Branching on symmetry in a 2-RDM bound: 5 electrons in 6 orbitals of H₃C···CH₃···CH=CH₂ with C1 2.21 Å from C5 and 1.75 Å from C9

The reacting complex H₃C···CH₃···CH=CH₂, with C1 2.21 Å from C5 and 1.75 Å from C9, in a straight line. Bond lengths in Å: C9–C10 1.32. We keep 5 electrons in 6 localized ROHF/6-31G orbitals of the doublet, and freeze the other 28. Filled in the mean field: 1 = σ(C1–C9), 2 = π(C9–C10). Half filled: 3 = sp(C5). Empty: 4 = π*(C9–C10), 5 = σ*(C1–C9), 6 = outer π(C9–C10). Outer orbitals lie beyond the valence shells.

H = Σ h_pq E_pq + ½ Σ (pq|rs)(E_pq E_rs − δ_qr E_ps), where E_pq = a_p†a_q + b_p†b_q, and a and b annihilate up and down electrons. Our bounds are for this finite model, defined by these rounded integrals, with h_pq = h_qp, (pq|rs) = (qp|rs) = (rs|pq) and all others zero. Repulsion integrals under 6 were replaced by their mean field. All energies are in millihartree.
h11 = −2029, h22 = −1621, h33 = −1093, h44 = −1385, h55 = −1366, h66 = −777, h13 = −88, h15 = 112, h24 = −198, h26 = 181, h35 = 162, h46 = 108
(11|11) = 582, (11|22) = 340, (11|33) = 227, (11|44) = 373, (11|55) = 554, (11|66) = 352, (22|22) = 450, (22|33) = 143, (22|44) = 464, (22|55) = 330, (22|66) = 398, (33|33) = 557, (33|44) = 149, (33|55) = 250, (33|66) = 150, (44|44) = 503, (44|55) = 365, (44|66) = 423, (55|55) = 577, (55|66) = 346, (66|66) = 399
(12|12) = 15, (13|13) = 25, (14|14) = 21, (15|15) = 148, (16|16) = 8, (24|24) = 139, (25|25) = 10, (26|26) = 59, (35|35) = 26, (45|45) = 17, (46|46) = 76, (56|56) = 9
(11|13) = 59, (11|15) = −10, (11|24) = 98, (11|26) = −53, (11|35) = −52, (11|46) = −64, (22|13) = 44, (22|15) = −77, (22|26) = −75, (22|35) = −43, (22|46) = −19, (33|13) = −59, (33|15) = 29, (33|24) = 19, (33|35) = 67, (33|46) = −7, (44|13) = 51, (44|15) = −93, (44|24) = 11, (44|26) = −101, (44|35) = −50, (44|46) = −34, (55|13) = 47, (55|15) = 20, (55|24) = 93, (55|26) = −59, (55|35) = −44, (55|46) = −67, (66|13) = 45, (66|15) = −79, (66|24) = 49, (66|26) = −64, (66|35) = −45, (66|46) = −47
(12|14) = 17, (12|25) = −11, (12|45) = −14, (12|56) = 8, (13|15) = −29, (13|24) = 18, (13|26) = −14, (13|35) = −23, (13|46) = −16, (14|16) = −6, (14|25) = −13, (14|34) = 6, (14|45) = −18, (14|56) = 11, (15|24) = −38, (15|26) = 37, (15|35) = 27, (15|46) = 42, (16|45) = 7, (16|56) = −7, (24|35) = −17, (24|46) = −82, (25|45) = 12, (25|56) = −8, (26|35) = 14, (26|46) = 24, (35|46) = 16, (45|56) = −11

We want a narrow window on the energy E of the lowest doublet. Does symmetry help more than further positivity conditions? The variational 2-RDM (two-electron reduced density matrix) lower bound, or bootstrap, is a semidefinite program. Its unknowns are the one- and two-body moments (expectation values), and it minimizes ⟨H⟩ under conditions that the true state meets. The moments that it finds, the minimizer, need not be those of any state. They can be taken real, and averaged over spin rotations and the changes of orbitals' signs that leave H unchanged. For an open shell, averaging over rotations makes the program smaller but the bound weaker. We start with the sum rules ⟨N⟩ = 5, ⟨E_pq N⟩ = 5⟨E_pq⟩ and ⟨S²⟩ = ¾, and with ⟨O†O⟩ ≥ 0 for every O that removes two electrons (the P condition), adds two (Q) or moves one (G). Our plan from the start is to branch on a symmetry. In the first step we compare that with some cheap conditions, and then we set a target for the gap. At each later step we try further conditions, going on to larger ones, up to a limit, if none gains much. We shortlist them by their results, and from that list keep the cheapest that meets the target, or else the cheapest that gains at least two thirds as much as the best.

For orbital 1, say, α1 = a1†a1, β1 = b1†b1, α1′ = 1 − α1, n1 = E11, m1 = 2 − n1, q1 = n1 − 1, S1 is its spin, and z1, s1 and d1 project on zero, single and double occupation. A configuration lists the number of electrons in each orbital. The upper bound comes from a trial state, here the lowest doublet eigenvector, at −5372.814. Its main configurations, with their weights rounded down, are 221000 93.7%, 201200 3.8%, 021020 1.1%, 121010 0.29%, 111110 0.27%, 111011 0.13%. Numbers are computed in floating point unless they are called proved. Proved bounds are rounded outwards. Unproved energies and gains can be off by 1 in their last digit, as we round them so that they add up. Working uses the printed numbers, an expectation value given without working uses the unrounded moments, and a 0 may be a small number rounded.

Step 1. P, Q and G give −5378.237, which leaves a gap of 5.423. We show a few of the moments, rounded, in units of 10⁻⁴. We mostly pick ones that differ a lot from the trial state's, or that a test below depends on.
moment | meaning | trial state | minimizer
d5 | σ*(C1–C9) doubly occupied | 125 | 180
S1·S3 | spin correlation of σ(C1–C9) and sp(C5) | −9 | −111
S2·S3 | spin correlation of π(C9–C10) and sp(C5) | −1 | 142
S3·S4 | spin correlation of sp(C5) and π*(C9–C10) | 1 | 141
S3·S5 | spin correlation of sp(C5) and σ*(C1–C9) | −21 | −164
E51 | an electron from σ(C1–C9) to σ*(C1–C9) | 157 | 150
E51² | a pair from σ(C1–C9) to σ*(C1–C9) | −2156 | −2334
Against the trial state, the minimizer changes the terms of H that move no electrons by +8.53. Among the others, it saves most on moving a pair from σ(C1–C9) to σ*(C1–C9) (−2.64), then an electron from σ(C1–C9) to σ*(C1–C9) (−2.51), then an electron from sp(C5) to σ*(C1–C9) (−1.94).

To find the numbered tests, we scan thousands of simple inequalities at the minimizer, and pick a few that it breaks, favouring short ones with a large estimated gain. For contrast, we sometimes add one that it meets.

(1) The spin of sp(C5) can couple to σ*(C1–C9) only while that holds one electron, and S3·S5 is −¾ in a singlet and ¼ in a triplet. So S3·S5 ≥ −¾ s5.
⟨¾ s5 + S3·S5⟩ = ¾(21) + (−164) ≈ −148, which is impossible. The trial state gives 44. Mixing in 148/192 ≈ 77% of the trial state would repair it, so alone it can close at most that much of the gap.

Erdahl's T1 condition is ⟨O†O + OO†⟩ ≥ 0 for any sum O of products of three annihilators. The three-body terms cancel. T2 is like T1, but for products of a creator followed by two annihilators. Three sets in braces give the orbitals for each of O's three factors. We can ask that a few orbitals have a positive reduced density matrix, with only the electron numbers and spins that the other orbitals can complete. Its higher moments are new unknowns, shared with any other condition on those orbitals.
A condition's cost is its number of Lagrange multipliers: one for an equation or inequality, and r(r + 1)/2 for each spin block with r rows, which makes 2034 for P, Q and G. Its least eigenvalue is that of its matrix at the current minimizer, in the moments' units, with a row for each distinct product of operators. Its gain is the rise in the bound when we add it and solve again. A density matrix has a row for each allowed state. Higher moments are chosen to make the least eigenvalue as large as possible, even where kept conditions share them.
To search for good orbitals for a type of condition, we estimate the gains of many choices, solve with up to three of the most promising, and list the best. Other candidates may just take the orbitals of a numbered test. In all we solve with 9 conditions, and list 6.
condition | cost | least eigenvalue | gain
(1) alone | 1 | – | 0.247
(1) for every choice of orbitals | 30 | – | 0.498
density matrix of {1,3,5} | 104 | −7.3 | 1.978
T2 on {1,3,5}†{1,3}{1,5} | 276 | −116 | 1.414
density matrices of {1,3,5}, {2,3,4} and {3,4,5} | 312 | −18 | 2.058
T1 on {1,2}{4,5}{1,2,3,4,5} | 336 | −181 | 1.611

Now consider symmetry. Every term of H changes the number of electrons in {1,3,5} by an even amount, so an eigenstate can be taken to have a definite parity there, which is that of the number of singly occupied orbitals.
{1,3,5} is odd in the trial state, which requires four inequalities. The minimizer does worst on −1 + s1 + s3 + s5 ≥ 0, with ⟨−1 + s1 + s3 + s5⟩ = −10000 + 34 + 9933 + 21 = −12, which shows that it mixes in the other parity.

We can add the density matrix of such a set with both parities, or branch: solve once with only its even states and once with only its odd ones, and take the lower of the two bounds.
orbitals | both parities | even | odd | gain
{1,3,5} | −5376.259 | −5080.893 | −5376.196 | 2.041
As planned, we branch on {1,3,5}, which gains less than the best of the conditions above, even though we put a low cap on their cost. The density matrix with both parities already gives 1.978 of that gain. Adding all of T1 instead would gain 3.859 at a cost of 2695. The even branch is already above the trial state, so only the odd one needs more work, and its gap is 3.382. We set a target of 0.7. From now on, a density matrix keeps only the states that can occur in that branch.

Step 2.
moment | meaning | trial state | minimizer
d4 | π*(C9–C10) doubly occupied | 395 | 425
m1m2 | holes in σ(C1–C9) times holes in π(C9–C10) | 79 | 210
m2n4 | holes in π(C9–C10) times electrons in π*(C9–C10) | 1615 | 1713
S3·S4 | spin correlation of sp(C5) and π*(C9–C10) | 1 | 34
E51² | a pair from σ(C1–C9) to σ*(C1–C9) | −2156 | −2299

The negative eigenvalues of the whole T1 matrix, over spin orbitals, add up to −720 in those units, with most weight on products of the orbitals 145 (16%), 124 (11%), 125 (10%) and 234 (9%). Those of T2 add up to −3537, led by 4†24 (6%), 2†15 (5%), 1†24 (4%) and 4†14 (4%).

(2) This tests the amplitude for moving two electrons from σ(C1–C9) and π*(C9–C10) to π(C9–C10) and σ*(C1–C9) with the T2 operators u = b4†a2a4 and v = b5†a1a4, writing (u,v) for ⟨u†v + vu†⟩.
(u,u) = ⟨α2α4β4′ + α2′α4′β4⟩ = ⟨½ n4 − d4 + ⅔ S2·S4⟩ = ½(872) − 425 + ⅔(−12) = 3
(v,v) = ⟨α1α4β5′ + α1′α4′β5⟩ = ⟨½ n4 − ¼ m1n4 + ¼ m1n5 − ¼ n4n5 + ⅓ S1·S4 + ⅓ S1·S5 + ⅓ S4·S5⟩ = ½(872) − ¼(181) + ¼(672) − ¼(166) + ⅓(9) + ⅓(1) + ⅓(−18) ≈ 515
(u,v) = ⟨−a2†b5†b4a1⟩ = ⟨−⅓ E21E54 − ⅙ E51E24⟩ = −⅓(451) − ⅙(−193) ≈ −118
For O = 5u + v, (O,O) = 25(3) + 515 + 10(−118) = −590, which is impossible. The trial state gives 125. So alone it can close at most 590/715 ≈ 83% of the gap.

(3) An odd number of electrons in π*(C9–C10) and outer π(C9–C10) leaves a net spin. With Y = 2 m2 − n4 − n6 − 1 and T = S4 + S6, Y + 2Tz is odd, so its square is at least 1, and averaging over rotations gives 3Y² + 4T² ≥ 3.
⟨Y²⟩ = ⟨1 + 3 n4 + 3 n6 + 8 z2 + 2 d4 + 2 d6 − 4 m2n4 − 4 m2n6 + 2 n4n6⟩ = 10000 + 3(872) + 3(44) + 8(417) + 2(425) + 2(11) − 4(1713) − 4(64) + 2(9) = 9866
⟨T²⟩ = ⟨¾ s4 + ¾ s6 + 2 S4·S6⟩ = ¾(21) + ¾(22) + 2(−1) ≈ 30
⟨3Y² + 4T² − 3⟩ = 3(9866) + 4(30) − 30000 = −282, which is impossible. The trial state gives 57. So alone it can close at most 282/339 ≈ 83% of the gap.

T2′ extends T2 by letting each of its two squares add its own single annihilators, on any of the same orbitals, to O. Braces limit O to some orbitals. Doublet or quartet limits O to that spin.
We solve with 17 conditions, and list 10.
condition | cost | least eigenvalue | gain
(2) alone | 1 | – | 0.265
(3) alone | 1 | – | 0.134
T2 on {2,6} | 39 | −1.3 | 0.006
T2 on {4,5}†{4}{1,2} | 46 | −23 | 0.267
density matrix of {2,4,6} | 55 | −2.8 | 0.169
T2′ on {1,3}†{2}{4} | 81 | −22 | 0.019
T1 on {1,2}{1,2}{4,5,6} | 84 | −15 | 0.184
T1 on {1,2,4,6} | 220 | −18 | 0.213
doublet T1 on {4,5}{1,2,5}{2,3,5} | 300 | −34 | 0.424
T1 on {1,2}{4,5}{1,2,3,4,5} | 336 | −33 | 0.649
We keep T1 on {1,2}{4,5}{1,2,3,4,5}, and the gap falls to 2.733.

Step 3.
moment | meaning | trial state | minimizer
m1m2 | holes in σ(C1–C9) times holes in π(C9–C10) | 79 | 154
m2n4 | holes in π(C9–C10) times electrons in π*(C9–C10) | 1615 | 1679
m2n5 | holes in π(C9–C10) times electrons in σ*(C1–C9) | 77 | 140
E51² | a pair from σ(C1–C9) to σ*(C1–C9) | −2156 | −2220
E32E43 | electrons from π(C9–C10) to sp(C5) and from sp(C5) to π*(C9–C10) | −187 | 379

The negative eigenvalues of T1 add up to −349, led by 145 (9%), 224 (9%), 125 (9%) and 234 (9%). Those of T2 add up to −2154, led by 4†24 (7%), 1†24 (4%), 5†24 (4%) and 4†14 (4%).

(4) An odd number of electrons in σ(C1–C9), π(C9–C10), π*(C9–C10) and outer π(C9–C10) leaves a net spin. With Y = m1 + m2 − n4 − n6 − 1 and T = S1 + S2 + S4 + S6, Y + 2Tz is odd, so 3Y² + 4T² ≥ 3.
⟨Y²⟩ = ⟨1 − m1 − m2 + 3 n4 + 3 n6 + 2 z1 + 2 z2 + 2 d4 + 2 d6 + 2 m1m2 − 2 m1n4 − 2 m1n6 − 2 m2n4 − 2 m2n6 + 2 n4n6⟩ = 10000 − 371 − 905 + 3(855) + 3(50) + 2(144) + 2(417) + 2(410) + 2(13) + 2(154) − 2(113) − 2(43) − 2(1679) − 2(73) + 2(8) = 9915
⟨T²⟩ = ⟨¾ s1 + ¾ s2 + ¾ s4 + ¾ s6 + 2 S1·S2 + 2 S1·S4 + 2 S1·S6 + 2 S2·S4 + 2 S2·S6 + 2 S4·S6⟩ = ¾(82) + ¾(70) + ¾(35) + ¾(25) + 2(−27) + 2(3) + 2(0) + 2(−11) + 2(−20) + 2(−3) = 43
⟨3Y² + 4T² − 3⟩ = 3(9915) + 4(43) − 30000 = −83, which is impossible. The trial state gives 10.8.

(5) This tests the amplitude for moving two electrons from σ(C1–C9) and π*(C9–C10) to π(C9–C10) and σ*(C1–C9) with the T2 operators u = b4†a2a4, v = b5†a1a4 and w = b3†a3a4.
(u,u) = ⟨α2α4β4′ + α2′α4′β4⟩ = ⟨½ n4 − d4 + ⅔ S2·S4⟩ = ½(855) − 410 + ⅔(−11) ≈ 10.2
(v,v) = ⟨α1α4β5′ + α1′α4′β5⟩ = ⟨½ n4 − ¼ m1n4 + ¼ m1n5 − ¼ n4n5 + ⅓ S1·S4 + ⅓ S1·S5 + ⅓ S4·S5⟩ = ½(855) − ¼(113) + ¼(633) − ¼(107) + ⅓(3) + ⅓(−3) + ⅓(−24) ≈ 523
(w,w) = ⟨α3β3′α4 + α3′β3α4′⟩ = ⟨½ s3 + ⅔ S3·S4⟩ = ½(9969) + ⅔(8) ≈ 4990
(u,v) = ⟨−a2†b5†b4a1⟩ = ⟨−⅓ E21E54 − ⅙ E51E24⟩ = −⅓(404) − ⅙(−210) ≈ −100
(u,w) = ⟨−a3†b4†b3a2⟩ = ⟨−⅙ E42 − ⅙ E42q3 − ⅓ E32E43⟩ = −⅙(109) − ⅙(13) − ⅓(379) ≈ −147
(v,w) = ⟨−a3†b5†b3a1⟩ = ⟨−⅙ E51 − ⅙ E51q3 − ⅓ E31E53⟩ = −⅙(150) − ⅙(−4) − ⅓(799) ≈ −291
For O = 20u + 4v + w, (O,O) = 400(10.2) + 16(523) + 4990 + 160(−100) + 40(−147) + 8(−291) = −6770, which is impossible. The trial state gives 6815. So alone it can close at most 6770/13585 ≈ 50% of the gap.

A triangle inequality says that the probabilities of an occupation pattern on three spin orbitals and of its opposite have a nonnegative sum.
We solve with 43 conditions, and list 12. From a long list like this one we also drop some at random, but never the best of all.
condition | cost | least eigenvalue | gain
(4) alone | 1 | – | 0.029
(5) alone | 1 | – | 0.032
T2 on {2,6} | 39 | −1.0 | 0.003
doublet T1 on {4,5}{1,2,5}{2,3,5} | 300 | −6.5 | 0.061
doublet T1 on {4,5}{1,2,3}{1,2,5} | 325 | −6.8 | 0.161
T2 on {2,4,6} | 423 | −2.5 | 0.025
all triangle inequalities | 440 | −0.85 | 0.002
T2′ on {2,4,6} | 606 | −2.5 | 0.035
density matrix of {1,2,4,5} | 677 | −0.59 | 0.506
density matrices of {1,2,4,5} and {1,2,4,6} | 907 | −0.92 | 0.889
all of T1 | 2695 | −25 | 1.337
T2′ on {1,2,3,4,5,6}†{1,2,4}{1,4,5} | 5322 | −26 | 1.036
The last addition has cut the gain of doublet T1 on {4,5}{1,2,5}{2,3,5} from 0.424 to 0.061. We keep all of T1, and the gap falls to 1.396.

Step 4. The unit is now 10⁻⁵.
moment | meaning | trial state | minimizer
S2·S3 | spin correlation of π(C9–C10) and sp(C5) | −8 | 56
S2·S6 | spin correlation of π(C9–C10) and outer π(C9–C10) | −180 | −218
S3·S6 | spin correlation of sp(C5) and outer π(C9–C10) | 0 | 87
E51² | a pair from σ(C1–C9) to σ*(C1–C9) | −21555 | −21884
E51E62 | electrons from σ(C1–C9) to σ*(C1–C9) and from π(C9–C10) to outer π(C9–C10) | −7218 | −8300
Against the trial state, the minimizer changes the terms of H that move no electrons by +2.17. Among the others, it saves most on moving two electrons from σ(C1–C9) and π(C9–C10) to σ*(C1–C9) and outer π(C9–C10) (−0.80), then a pair from σ(C1–C9) to σ*(C1–C9) (−0.49), then a pair from π(C9–C10) to π*(C9–C10) (−0.48).

The negative eigenvalues of T2 add up to −4667, led by 1†15 (6%), 5†15 (6%), 4†24 (5%) and 5†16 (5%).

(6) Let T = S3 + S4 + S5, the spin of sp(C5), π*(C9–C10) and σ*(C1–C9), and R = S − T. They must couple to spin ½, so T·S = ½(S² + T² − R²) is 0 if T² = 0, and otherwise has these ranges: T² = ¾, −¼ to ¾; T² = 2, −½ to 1; T² = 15/4, −¾ to 5/4. So T² − T·S ≥ 0.
⟨T·R⟩ = ⟨S1·S3 + S2·S3 + S3·S6 + S1·S4 + S2·S4 + S4·S6 + S1·S5 + S2·S5 + S5·S6⟩ = −120 + 56 + 87 + 39 + (−116) + (−24) + (−110) + 61 + 7 = −120
With T·S = T² + T·R, ⟨T² − T·S⟩ = ⟨−T·R⟩ = 120, so it holds. The trial state gives 242.

(7) W = S2·S6 − S3·S6 vanishes unless outer π(C9–C10) has an unpaired electron. If only orbital 2 has one too, W ≥ −¾, and if only 3 has, W ≥ −¼. If both have, W is 0 in the quartet and ±½√3 in the doublets. So, rounding down, W ≥ −⅞ s6.
⟨⅞ s6 + S2·S6 − S3·S6⟩ = ⅞(303) + (−218) − 87 ≈ −40, which is impossible. The trial state gives 59.

We solve with 11 conditions, and list 8.
condition | cost | least eigenvalue | gain
density matrix of {2,3,6} | 99 | −4.9 | 0.029
(7) for every choice of orbitals | 120 | – | 0.013
T2 on {2,3,6} | 423 | −37 | 0.011
all triangle inequalities | 440 | 6.0 | 0.000
quartet T2 | 4095 | −92 | 0.369
T2′ on {1,2,3,4,5,6}†{1,3,5}{3,4,5} | 5322 | −75 | 0.170
T2′ on {1,2,3,4,5,6}†{1,2,4}{1,4,5} | 5322 | −45 | 0.103
T2′ on {1,2,3,4,5,6}†{1,3,6}{1,2,3,5} | 10263 | −133 | 0.453
We keep quartet T2, and the gap falls to 1.027.

Step 5. The unit is now 10⁻⁴.
moment | meaning | trial state | minimizer
m2 | holes in π(C9–C10) | 865 | 886
S3·S5 | spin correlation of sp(C5) and σ*(C1–C9) | −21 | −30
S3·S6 | spin correlation of sp(C5) and outer π(C9–C10) | 0 | 5
E51 | an electron from σ(C1–C9) to σ*(C1–C9) | 157 | 158
E51E62 | electrons from σ(C1–C9) to σ*(C1–C9) and from π(C9–C10) to outer π(C9–C10) | −722 | −812

The negative eigenvalues of T2 add up to −149, led by 5†15 (7%), 4†24 (6%), 1†15 (6%) and 3†15 (5%).

We solve with 7 conditions, and list 6.
condition | cost | least eigenvalue | gain
all triangle inequalities | 440 | 1.5 | 0.000
density matrices of {1,2,4,6} and {1,3,4,5} | 462 | −0.16 | 0.121
T2′ on {1,3,4,5,6}†{1,3}{1,2,4} | 2603 | −7.6 | 0.266
T2 on {1,2,4,5,6} | 9150 | −2.5 | 0.057
T2′ on {1,2,3,4,5,6}†{1,3,6}{1,2,3,5} | 10263 | −9.9 | 0.289
all of T2 | 27531 | −11 | 0.560
We keep all of T2, and the gap falls to 0.467.

That meets the target. Without branching, the same additions and the density matrix of {1,3,5} with both parities would leave 0.474. For comparison, the odd branch would leave 1.396 with all of T1 at a cost of 2695, or 0.114 with all of T2′ at a cost of 30201.

For the member of the multiplet with Sz = S, which S₊ annihilates, instead of the average over rotations, P, Q and G alone would cost 5772 and leave an energy gap of 2.675.

For the conditions that we kept, the Lagrange multipliers write H as a constant plus terms with nonnegative expectation values (a sum-of-squares certificate, too long to print). Rounding them and the trial state, checking in exact arithmetic and rounding the result outwards proves that the even branch is at least −5080.893, and that −5373.282 ≤ E ≤ −5372.813.
Evaluating the certificate in the trial state shows where the remaining gap is, rounded so as to add up: 0.014 in P, 0.122 in G, 0.009 in the density matrix of {1,3,5}, 0.022 in all of T1, 0.009 in quartet T2 and 0.291 in all of T2. The other conditions have under 0.001 each.